Delsarte–Yudin and Cohn–Woo three-point bounds for 31 particles on the sphere S⁵ with the Gaussian core exp(−2r²)

N = 31 classical particles lie on the unit sphere in ℝ⁶, and r is the chord between two. The energy E sums exp(−2r²) over all 465 pairs, and E₀ is its minimum.

Bounds are rounded outwards (lower ones down, upper ones up). The percentages that pairs and triples leave or close come from the printed bounds.

With t = x·y = 1 − r²/2, a pair has f(t) = exp(4t − 4). The zonal polynomials of S⁵ are P₁ = t, P₂ = (6t² − 1)/5, P₃ = (8t³ − 3t)/5, P₄ = (80t⁴ − 48t² + 3)/35, P₅ = (24t⁵ − 20t³ + 3t)/7, … By the addition theorem, each structure factor S_k = 1 + (2/31) Σ_pairs P_k(t) is a sum of squares. For h = Σ c_k P_k,
E = 480.5 c₀ − 15.5 h(1) + Σ_pairs (f − h) + 15.5 Σ_(k≥1) c_k S_k,
so E₀ ≥ 480.5 c₀ − 15.5 h(1) if h ≤ f and c₁, c₂, … ≥ 0.

Where should h touch f? The uniform moments are ⟨t^j⟩ = 0, 1/6, 0, 1/16, 0, … If S₁ to S_m vanished, a particle's 30 partners would have Σ t^j = 31⟨t^j⟩ − 1 = −1, 25/6, −1, 15/16, −1, … up to j = m. Rule m, the Gauss or Radau quadrature for these sums, puts w partners at each root t of a polynomial. As f's derivatives are nonnegative, its Hermite interpolant there is an h ≤ f. Each has c_k ≥ 0, and proves E₀ ≥ 15.5 Σ w f. The last column is the rule's own 1 + Σ w P_(m+1)(t), which no real configuration can make negative. All entries are calculated from the unrounded t and w.
m | polynomial | t (w) | f(t) | lower bound | S_(m+1)
1 | 30t + 1 | −1/30 (30) | 0.01603 | 7.45 | −5.0
2 | (t + 1)(174t − 19) | −1 (3.85), 0.109 (26.15) | 0.0003355, 0.02835 | 11.50 | −4.5
3 | 144t² + 30t − 19 | −0.482 (12.19), 0.274 (17.81) | 0.002663, 0.05474 | 15.616 | −0.41
4 | (t + 1)(152t² + 22t − 19) | −1 (0.37), −0.433 (12.71), 0.289 (16.91) | 0.0003355, 0.003237, 0.05808 | 15.867 | 1.6
At m = 5, 32t³ + 120t² + 18t − 15 has a root outside (−1, 1). Rule 4 has S₆ = 2.7, S₇ = −0.17, S₈ = 0.70, S₉ = 0.99, S₁₀ = 1.5. Imposing S_k ≥ 0 up to k = 18 gives 15.873.

For an explicit h of degree 4, round the nodes to −1, −0.4, −0.4, 0.3, 0.3 (doubled where h is tangent). Calculated unrounded and shown to 5 decimals, f's divided differences are
order 0: 0.00034, 0.0037, 0.0037, 0.06081, 0.06081
order 1: 0.0056, 0.01479, 0.08159, 0.24324
order 2: 0.01531, 0.09542, 0.23093
order 3: 0.06162, 0.19358
order 4: 0.1015
h = 0.00034 + 0.0056(t + 1) + 0.01531(t + 1)(t + 0.4) + 0.06162(t + 1)(t + 0.4)² + 0.1015(t + 1)(t + 0.4)²(t − 0.3)
= 0.01705 + 0.07321t + 0.16887t² + 0.21388t³ + 0.1015t⁴
= 0.05154 + 0.15341 P₁ + 0.19148 P₂ + 0.13368 P₃ + 0.04441 P₄.
Here f − h = (t + 1)(t + 0.4)²(t − 0.3)² f⁽⁵⁾(ξ)/120 ≥ 0, h(1) = 0.5745 and E₀ ≥ 15.86.

Could real particles follow rule 4? Call its shells A, B, C. The polynomials ℓ_a = Σ ℓ_ak P_k that are 1 on shell a and 0 on the others are 0.0571 + 0.1982 P₁ + 1.1411 P₂, 0.2979 − 1.7393 P₁ − 2.0372 P₂, 0.6451 + 1.5411 P₁ + 0.896 P₂. Sums of their products would be uniform averages, so a pair in shell c, at t, would carry 31 Σ ℓ_ak ℓ_bk P_k(t)/n_k − ℓ_a(1)δ_bc − ℓ_b(1)δ_ac triangles with the other sides a and b, where n_k = 1, 6, 20 counts harmonics. The table uses the unrounded t and ℓ, and takes each triangle on one of its sides.
ab on c | Gram determinant | count
AA on A | −4 | −0.876
AB on A | −2.054 | 2.183
AC on A | −0.506 | −1.934
BB on A | −0.751 | −6.447
BC on A | −0.021 | 16.976
CC on A | −0.333 | 1.873
BB on B | 0.274 | 3.098
BC on B | 0.65 | 8.803
CC on B | 0.574 | 7.614
CC on C | 0.798 | 10.151
The count is negative for AA on A, AC on A and BB on A. The count is positive, although a negative determinant forbids the triangle, for AB on A, BC on A and CC on A.

For three distinct particles x, y, z let u = x·y, v = x·z, p = y·z − uv and q = (1 − u²)(1 − v²). The zonal polynomials of the azimuths about x become Q₀ = 1, Q₁ = p, Q₂ = (5p² − q)/4, Q₃ = (7p³ − 3pq)/4, Q₄ = (21p⁴ − 14p²q + q²)/8, Q₅ = (33p⁵ − 30p³q + 5pq²)/8, … Averaged over triples, M_k[i, j] = 29⟨u^i v^j Q_k⟩ + ⟨u^(i+j) (1 − u²)^k⟩ is positive semidefinite, by the same addition theorem, and the Gram determinant requires q ≥ p². A semidefinite program adds this up to total degree D, and interval arithmetic verifies its bound.
D | moments | nearest shells t (w) with w > 0.06, uncertified | lower bound | seconds
8 | 40 | −1 (0.2), −0.89 (0.4), −0.43 (12.6), 0.29 (16.8) | 15.907 | 0.5
10 | 66 | −0.81 (0.9), −0.42 (11.7), −0.07 (1), 0.29 (16.3) | 15.945 | 0.4
12 | 101 | …, −0.87 (0.1), −0.58 (4.9), −0.33 (8.3), 0.19 (2.6), 0.31 (13.9) | 15.966 | 1.0
14 | 146 | …, −0.61 (3.6), −0.38 (8.9), −0.1 (0.8), 0.22 (5.1), 0.32 (11.4) | 15.978 | 3.5
16 | 203 | −0.7 (0.8), −0.41 (12.6), 0.29 (16.6) | 15.980 | 12
At D = 14 and 16 the partners aren't all resolved into sharp shells. Each t is a group's mean, and the rms spread about the means is 0.03 and 0.09.

The best of 1000 numerical descents has, numerically, 10 kinds of site, with t from −0.69 to 0.437. Its verified energy gives 15.980 ≤ E₀ ≤ 16.140. Random positions average 27.35, so the correlation energy (the amount that the upper bound saves) is 11.21. Pairs alone leave 2.4% of the correlation energy. Triples close 12.7% of that at D = 8, 27.0% at D = 10, 34.8% at D = 12, 39.3% at D = 14 and 40.1% at D = 16, leaving 1.4%.

At D = 10 the gain over pairs (uncertified) falls to 86% without M₀, 15% without M₁, 38% without M₂ and 28% without M₃. It stays above 95% without any one of q ≥ p², M₄ and M₅. At D = 16, S₁ to S₈ are 0, 0.00082, 0, 0.023, 1.8, 2.0, 0.42, 0.59 in the relaxed optimum (where 0 means under 10⁻⁴) and 1.2×10⁻⁷, 0.0026, 0.013, 0.038, 2.0, 1.6, 0.53, 0.75 in the trial. On the trial, the certificate's slack comes from penalized triangles (33%), M₃ (28%), M₂ (14%), M₀ (9%), M₄ (8%), M₁ (8%) and smaller terms (under 1%).